Testing a local energy with a kink for a quadratic-plus-cubic potential on the line

(a) A particle on the line has H = −d²/dx² + V with V = |x|³/4 + 4x² (ħ²/2m = 1). E₀ is its lowest energy. It is claimed that ξ = exp(2|x| − 4x²/3) has Hξ/ξ ≥ C = −4/3 for x ≠ 0, and hence that E₀ ≥ C. Check the argument and its conclusion.
(b) As in (a), with V = |x|³/2 + 4x², ξ = exp(2|x| − 29x²/20) and C = −11/10.
(c) As in (a), with V = 2|x|³ + 4x², ξ = exp(2|x| − 23x²/12) and C = −1/6.

Bounds are rounded outwards (lower ones down, upper ones up). Gaps and percentages come from the rounded numbers as printed.

(a) The ground state has no node, so work among even states. By symmetry all formulas are written for x > 0.

With W = −ξ′/ξ = 8x/3 − 2 and U = V + W′ − W²,
  W′ = 8/3 and W² = 64x²/9 − 32x/3 + 4
  U = x³/4 − 28x²/9 + 32x/3 − 4/3
  U + 4/3 = x³/4 − 28x²/9 + 32x/3 = (1/4)x(x − 56/9)² + 80x/81 ≥ 0
so the premise is right. But W jumps from 2 to −2 at the origin, which adds −4δ(x) to U. The argument proves only H + 4δ(x) ≥ −4/3.

For real W(x), integrating ‖ψ′ + Wψ‖² by parts gives H = A†A + U, with A = d/dx + W and U = V + W′ − W² (W(0) = 0 leaves no boundary term). As A†A ≥ 0, E₀ ≥ inf U, and a number lies under U if the difference can be written with no negative term. With W = ax, U = x³/4 + (4 − a²)x² + a, and inf U is largest near a = 2.05. For W = 41x/20,
  W′ = 41/20 and W² = 1681x²/400
  U = x³/4 − 81x²/400 + 41/20
  U − 81/40 = x³/4 − 81x²/400 + 1/40 = (x − 1/2)²(x/4 + 3/80) + (1/100)(x − 5/4)² ≥ 0
so E₀ ≥ 81/40 = 2.025. That exceeds C, so the conclusion happens to be true.

Upper bound. The mean energy of any trial state is at least E₀. The state ψ = e^(−a²x²/2) has ⟨xⁿ⁺²⟩/⟨xⁿ⟩ = (n + 1)/(2a²) and ⟨x⟩ = 1/(√π·a), and kinetic energy a²/2. So ⟨H⟩ = a²/2 + 1/(4√π·a³) + 2/a², which has a minimum near a = 1.44, and a = 23/16 gives E₀ ≤ 529/512 + 1024/(12167√π) + 512/529 < 2.04856.

So 2.02500 ≤ E₀ ≤ 2.04856, a gap of 1.2% of the zero-point energy. Numerically (uncertified) E₀ ≈ 2.048491. On the same scale the lower bound misses it by 1.1%, and the upper by 0.0034%. C ≈ −1.333333 lies below the numerical E₀ by 165% of that scale.

(b) With W = −ξ′/ξ = 29x/10 − 2 and U = V + W′ − W²,
  W′ = 29/10 and W² = 841x²/100 − 58x/5 + 4
  U = x³/2 − 441x²/100 + 58x/5 − 11/10
  U + 11/10 = x³/2 − 441x²/100 + 58x/5 = (1/2)x(x − 9/2)² + 9x²/100 + 59x/40 ≥ 0
so the premise is right. But W jumps from 2 to −2 at the origin, which adds −4δ(x) to U. The argument proves only H + 4δ(x) ≥ −11/10.

With W = ax, U = x³/2 + (4 − a²)x² + a, and inf U is largest near a = 2.09. For W = 17x/8,
  W′ = 17/8 and W² = 289x²/64
  U = x³/2 − 33x²/64 + 17/8
  U − 51/25 = x³/2 − 33x²/64 + 17/200 = (1/2)x(x − 3/4)² + (15/64)(x − 3/5)² + 1/1600 ≥ 0
so E₀ ≥ 51/25 = 2.04. That exceeds C, so the conclusion happens to be true.

Upper bound. The state ψ = e^(−a²x²/2) has ⟨xⁿ⁺²⟩/⟨xⁿ⟩ = (n + 1)/(2a²) and ⟨x⟩ = 1/(√π·a), and kinetic energy a²/2. So ⟨H⟩ = a²/2 + 1/(2√π·a³) + 2/a², which has a minimum near a = 1.46, and a = 29/20 gives E₀ ≤ 841/800 + 4000/(24389√π) + 800/841 < 2.09504.

So 2.04000 ≤ E₀ ≤ 2.09504, a gap of 2.6% of the zero-point energy. Numerically (uncertified) E₀ ≈ 2.094512. On the same scale the lower bound misses it by 2.6%, and the upper by 0.025%. C = −1.1 lies below the numerical E₀ by 153% of that scale.

(c) With W = −ξ′/ξ = 23x/6 − 2 and U = V + W′ − W²,
  W′ = 23/6 and W² = 529x²/36 − 46x/3 + 4
  U = 2x³ − 385x²/36 + 46x/3 − 1/6
  U + 1/6 = 2x³ − 385x²/36 + 46x/3 = 2x(x − 11/4)² + 11x²/36 + 5x/24 ≥ 0
so the premise is right. But W jumps from 2 to −2 at the origin, which adds −4δ(x) to U. The argument proves only H + 4δ(x) ≥ −1/6.

With W = ax, U = 2x³ + (4 − a²)x² + a, and inf U is largest near a = 2.32. For W = 7x/3,
  W′ = 7/3 and W² = 49x²/9
  U = 2x³ − 13x²/9 + 7/3
  U − 53/24 = 2x³ − 13x²/9 + 1/8 = (x − 1/2)²(2x + 1/2) + x²/18 ≥ 0
so E₀ ≥ 53/24 > 2.2083. That exceeds C, so the conclusion happens to be true.

Upper bound. The state ψ = e^(−a²x²/2) has ⟨xⁿ⁺²⟩/⟨xⁿ⟩ = (n + 1)/(2a²) and ⟨x⟩ = 1/(√π·a), and kinetic energy a²/2. So ⟨H⟩ = a²/2 + 2/(√π·a³) + 2/a², which has a minimum near a = 1.57, and a = 19/12 gives E₀ ≤ 361/288 + 3456/(6859√π) + 288/361 < 2.3356.

So 2.2083 ≤ E₀ ≤ 2.3356, a gap of 5.5% of the zero-point energy. Numerically (uncertified) E₀ ≈ 2.33386. On the same scale the lower bound misses it by 5.4%, and the upper by 0.075%. C ≈ −0.16667 lies below the numerical E₀ by 107% of that scale.